Effective mass along ∇x from the ground state's density, in a tetragonal lattice with space group P4/mbm

In the infinite continuum, H = −∇² + (∇²√ρ)/√ρ has ground state √ρ, where

ρ = 1 − 0.2 C₁ − 0.25 C₂
C₁ = cos z
C₂ = sin 2x sin y cos z − sin x sin 2y cos z

The coordinates are the phases of the reciprocal basis vectors, in which ∇² = ∂x² + ∂y² + 0.25∂z². For small k along ∇x the lowest band is φ|k|². Bound φ = m/m*, which is also a mean-field condensate's superfluid fraction at this density.

Bounds are rounded outwards (lower ones down, upper ones up). Percentages come from the printed numbers.

For periodic u, the state √ρ exp(iκ(x + u)) has energy κ²J, where J = ⟨ρ|∇(x + u)|²⟩ is a mean over the cell. The best u is exact to order κ², so φ = min J. Subdividing the cell proves 0.41 ≤ ρ ≤ 1.59, so φ ≥ 0.41. By Cauchy–Schwarz, any conserved current also gives a lower bound. A uniform one gives φ ≥ 1/⟨1/ρ⟩ ≥ 0.95, and straight streamlines (Leggett) the mean of each line's harmonic mean, φ ≥ 0.98. At fixed x, ρ averages to 1, so no u(x) improves on φ ≤ 1.

Any u has a residual r = ∇·ρ∇(x + u), and correcting it would lower J by exactly ⟨r (−∇·ρ∇)⁻¹ r⟩. Replacing ρ there by its extremes puts the minimum between J − R/0.41 and J − R/1.59, where R = ⟨r (−∇²)⁻¹ r⟩. These 22 waves are needed, with −∇²f = tf:

wave | t | mean square
f₁ = cos 2x sin y cos z | 5.25 | 1/8
f₂ = cos x sin 2y cos z | 5.25 | 1/8
f₃ = sin x cos y | 2 | 1/4
f₄ = sin x cos y cos 2z | 3 | 1/8
f₅ = sin 2x | 4 | 1/2
f₆ = cos 2x sin y | 5 | 1/4
f₇ = sin 2x cos 2z | 5 | 1/4
f₈ = cos x sin 2y | 5 | 1/4
f₉ = cos 2x sin y cos 2z | 6 | 1/8
f₁₀ = cos x sin 2y cos 2z | 6 | 1/8
f₁₁ = sin 3x cos y | 10 | 1/4
f₁₂ = sin x cos 3y | 10 | 1/4
f₁₃ = sin 3x cos y cos 2z | 11 | 1/8
f₁₄ = sin x cos 3y cos 2z | 11 | 1/8
f₁₅ = sin 4x | 16 | 1/2
f₁₆ = sin 4x cos 2z | 17 | 1/4
f₁₇ = sin 3x cos 3y | 18 | 1/4
f₁₈ = sin 3x cos 3y cos 2z | 19 | 1/8
f₁₉ = sin 4x cos 2y | 20 | 1/4
f₂₀ = sin 2x cos 4y | 20 | 1/4
f₂₁ = sin 4x cos 2y cos 2z | 21 | 1/8
f₂₂ = sin 2x cos 4y cos 2z | 21 | 1/8

∇x·∇C₁ = 0 and ∇x·∇C₂ = 2 f₁ − f₂. So u = 0 has r = −0.5 f₁ + 0.25 f₂ and R = 0.5²×(1/8)/5.25 + 0.25²×(1/8)/5.25 ≈ 0.007440, giving 0.9818 ≤ φ ≤ 0.9954. Next vary u in f₁ and f₂.

−∇·(C₁∇f₁) = (5/2) f₆ + (11/4) f₉
−∇·(C₂∇f₁) = (1/8) f₃ + (3/16) f₄ − (5/8) f₁₁ − (5/8) f₁₂ − (11/16) f₁₃ − (11/16) f₁₄ + f₁₅ + (17/16) f₁₆ + (9/8) f₁₇ + (19/16) f₁₈ − (5/4) f₁₉ − (21/16) f₂₁
−∇·(C₁∇f₂) = (5/2) f₈ + (11/4) f₁₀
−∇·(C₂∇f₂) = (1/8) f₃ + (3/16) f₄ − (1/4) f₅ − (5/16) f₇ + (5/8) f₁₁ − (5/8) f₁₂ + (11/16) f₁₃ − (11/16) f₁₄ − (9/8) f₁₇ − (19/16) f₁₈ + (5/4) f₂₀ + (21/16) f₂₂

With coefficients c₁ and c₂, J = 1 + 0.125 c₁ − 0.0625 c₂ + 0.65625 c₁² + 0.65625 c₂². Near its minimum, u = −0.095 f₁ + 0.048 f₂ has J ≈ 0.992560 and
r = −0.00125 f₁ − 0.002 f₂ − 0.00146875 f₃ − 0.002203125 f₄ − 0.003 f₅ − 0.0475 f₆ − 0.00375 f₇ + 0.024 f₈ − 0.05225 f₉ + 0.0264 f₁₀ + 0.02234375 f₁₁ + 0.00734375 f₁₂ + 0.024578125 f₁₃ + 0.008078125 f₁₄ − 0.02375 f₁₅ − 0.025234375 f₁₆ − 0.04021875 f₁₇ − 0.042453125 f₁₈ + 0.0296875 f₁₉ + 0.015 f₂₀ + 0.031171875 f₂₁ + 0.01575 f₂₂.
Then R ≈ 0.000319 (its largest parts being 35% from f₆, 18% from f₉ and 9.0% from f₈), so 0.99178 ≤ φ ≤ 0.99236. The best u has the symmetry of ∇x·∇ρ, and all such waves up to a cutoff give:

symmetrized waves in u | J ≤ | φ ≥ | φ ≤ | width/(1 − φ) | time
16 with t ≤ 5.25 | 0.99242 | 0.99196 | 0.99230 | 4.4% | 3 ms
36 with t ≤ 10 | 0.99233 | 0.99207 | 0.99226 | 2.4% | 6 ms
83 with t ≤ 17.25 | 0.99228 | 0.99212 | 0.99224 | 1.5% | 6 ms
187 with t ≤ 30 | 0.9922052 | 0.9922008 | 0.9922041 | 0.042% | 5 ms
417 with t ≤ 52.25 | 0.99220301 | 0.99220278 | 0.99220295 | 0.0022% | 19 ms

So 1.00785832 ≤ m*/m ≤ 1.00785850. Second order in ρ − 1 gives 1 − 0.007440, which is provably too high, by about 4.6% of 1 − φ. Along ∇z, φ lies in [0.97896, 0.97897], so that direction is heavier.

Changing the modulation gives:

ρ | second order | certified φ
1 − 0.1 C₁ − 0.125 C₂ | 0.99814 | [0.99811, 0.99812]
1 − 0.25 C₂ | 0.99256 | [0.99244, 0.99245]
1 − 0.2 C₁ | 1 | 1